Is there a gap in a qubit chain with the move 100 ↔ 111?

Each site of an infinite chain has the states |0⟩, |1⟩, and H = Σhᵢ, where hᵢ acts on 3 consecutive sites as P₁ + P₂, with orthogonal projectors on
P₁: 2|100⟩ − |111⟩
P₂: the span of |001⟩, |110⟩
Bound Δ, the infimum of the positive spectrum over all finite defects and domain walls between zero-energy states.

All bounds are rounded outwards (lower ones down, upper ones up). The percentage width comes from the printed bounds, as does the percentage after “at least”, which is rounded down.

Up to period 3, the repeating patterns on which no term acts are 0 and 01.

Upper bounds. H maps a finite defect in such patterns only to other shapes and positions of it, and any positive level among these is at least Δ. A search of hundreds of defects for low levels gave these examples:
- …000 10001 1010… and …000 11101 1010… form a closed class, which stays in place. On it 5H = [[19,−2], [−2,16]]. Here the lowest level is 3.
- …000 11 1010… and …000 100 0101… form a closed class, which stays in place. On it 5H = [[11,−2], [−2,14]]. Here the lowest level is 2.
- …000 1010… cannot move. On it H = 1.
- …1010 000… reaches more than 1000 shapes. Keeping 3, 10, 40, 200, 1000 of them, always adding the narrowest neighbour (widths up to 4, 6, 9, 12, 16), and minimizing ⟨H²⟩/⟨H⟩, which ignores zero modes, gives Δ ≤ 0.6739, 0.66965, 0.669483, 0.669479, 0.669479.

On 4 sites, h₁+h₂ splits the strings on which it acts into connected classes:
0001 (and 4 more with this spectrum): 1
0100 0111: [[4,−2], [−2,1]]/5, eigenvalues 0, 1
1000 1110: [[4,−2], [−2,6]]/5, characteristic polynomial 5x² − 10x + 4, eigenvalues (5 − √5)/5, (5 + √5)/5
1001 1100 1111: [[9,0,−2], [0,9,−2], [−2,−2,2]]/5, eigenvalues 1/5, 9/5, 2

On 5 sites, h₁+h₂+h₃ has these classes:
00001 (and 7 more with this spectrum): 1
00100 00111 (and 1 more with this spectrum): [[9,−2], [−2,6]]/5, eigenvalues 1, 2
00110: 2
01000 01110: [[4,−2], [−2,6]]/5, characteristic polynomial 5x² − 10x + 4, eigenvalues (5 − √5)/5, (5 + √5)/5
01001 01100 01111: [[9,0,−2], [0,9,−2], [−2,−2,2]]/5, eigenvalues 1/5, 9/5, 2
10000 10011 11001 11100 11111: [[4,0,0,−2,0], [0,9,0,0,−2], [0,0,14,0,−2], [−2,0,0,10,−2], [0,−2,−2,−2,3]]/5, characteristic polynomial 625x⁵ − 5000x⁴ + 14575x³ − 18660x² + 9864x − 1656, eigenvalues 0.311, 0.710, 1.88, 2.22, …
10010 11000 11110: [[9,0,−2], [0,9,−2], [−2,−2,7]]/5, eigenvalues 1, 9/5, 11/5
10100 10111: [[4,−2], [−2,1]]/5, eigenvalues 0, 1

A short certificate, checked exactly, is M = 0.68{h₁,h₂} + 0.32{h₂,h₃} + {h₁,h₃} + ΣᵢΣ_P aᵢ(P) Pᵢ ≥ 0, where h = ΣP:
projector | a₁, a₂, a₃ | 1 − Σa
P₁ | 0.4, 0.1, 0.26 | 0.24
P₂ | 0.01, 0.5, 0.25 | 0.24
The anticommutators have total weight 1 at each distance up to 2, as in H², and farther terms commute and have products ≥ 0. So the translates of M add up to at most H² − 0.24H, and Δ ≥ 0.24.

Lower bounds. Let εₘ be the least nonzero level of m consecutive terms with open ends. Terms more than 2 apart commute, so their products are ≥ 0, and ‖h‖ ≤ 1. Squaring the block and adding its translates, as Knabe did, then gives Δ ≥ (mεₘ − 2²)/(m − 2), which no length below makes positive. More flexibly, a semidefinite program makes Σᵢⱼhᵢhⱼ/(m − |i − j|) − γΣhᵢ/m + Y⊗1 − 1⊗Y ≥ 0 on the block, where Y acts on the excited states of m − 1 terms, within each class of strings that they connect. Over all translates Y cancels and only distant products are missing, so H² ≥ γH and Δ ≥ γ.
m | largest matrix | εₘ ≥ | in the class of | unknowns in Y | γ | seconds
3 | 5 | 1/5 | 01001 | 15 | 0.614 | 0.07
4 | 8 | 1/5 | 101001 | 46 | 0.6662 | 0.1
5 | 13 | 1/5 | 0101001 | 126 | 0.66908 | 0.3
6 | 21 | 1/5 | 10101001 | 339 | 0.66937 | 0.6
7 | 34 | 1/5 | 010101001 | 911 | 0.669465 | 2
8 | 55 | 1/5 | 1010101001 | – | not run | 0.2
9 | 89 | 0.199999 | 01010101001 | – | not run | 0.4

What mattered at m = 7. Each version of that inequality is limited by a worst block state (uncertified), whose products at distance 0, 1, … add up to about the best γ, in units of its energy. With Y = 0 it has ≈0, ≈0, ≈0, ≈0, ≈0, 50, 50% of its energy on successive terms, whereas Y forces equal shares.
version | % of its energy in the leading parts of h | products by distance | γ
Y = 0 | P₂: 56, P₁: 44 | 1.0000, −0.9333, ≈0, ≈0, ≈0, ≈0, ≈0 | 0.0666
no products beyond distance 2 | P₁: 83, P₂: 17 | 1.000, −0.119, −0.220 | 0.6604
full | P₁: 85, P₂: 15 | 1.000, −0.113, −0.223, 0.004, 0.002, 0.0002, 0.0001 | 0.669465

So 0.669465 ≤ Δ ≤ 0.669479, a width of 0.0021% of the upper bound. The level ε₉ ≤ 0.200001, with ≈0, ≈0, ≈0, ≈0, ≈0, ≈0, ≈0, 50, 50% of its energy on successive terms, lies at least 70% below Δ: the ends put it inside the bulk gap.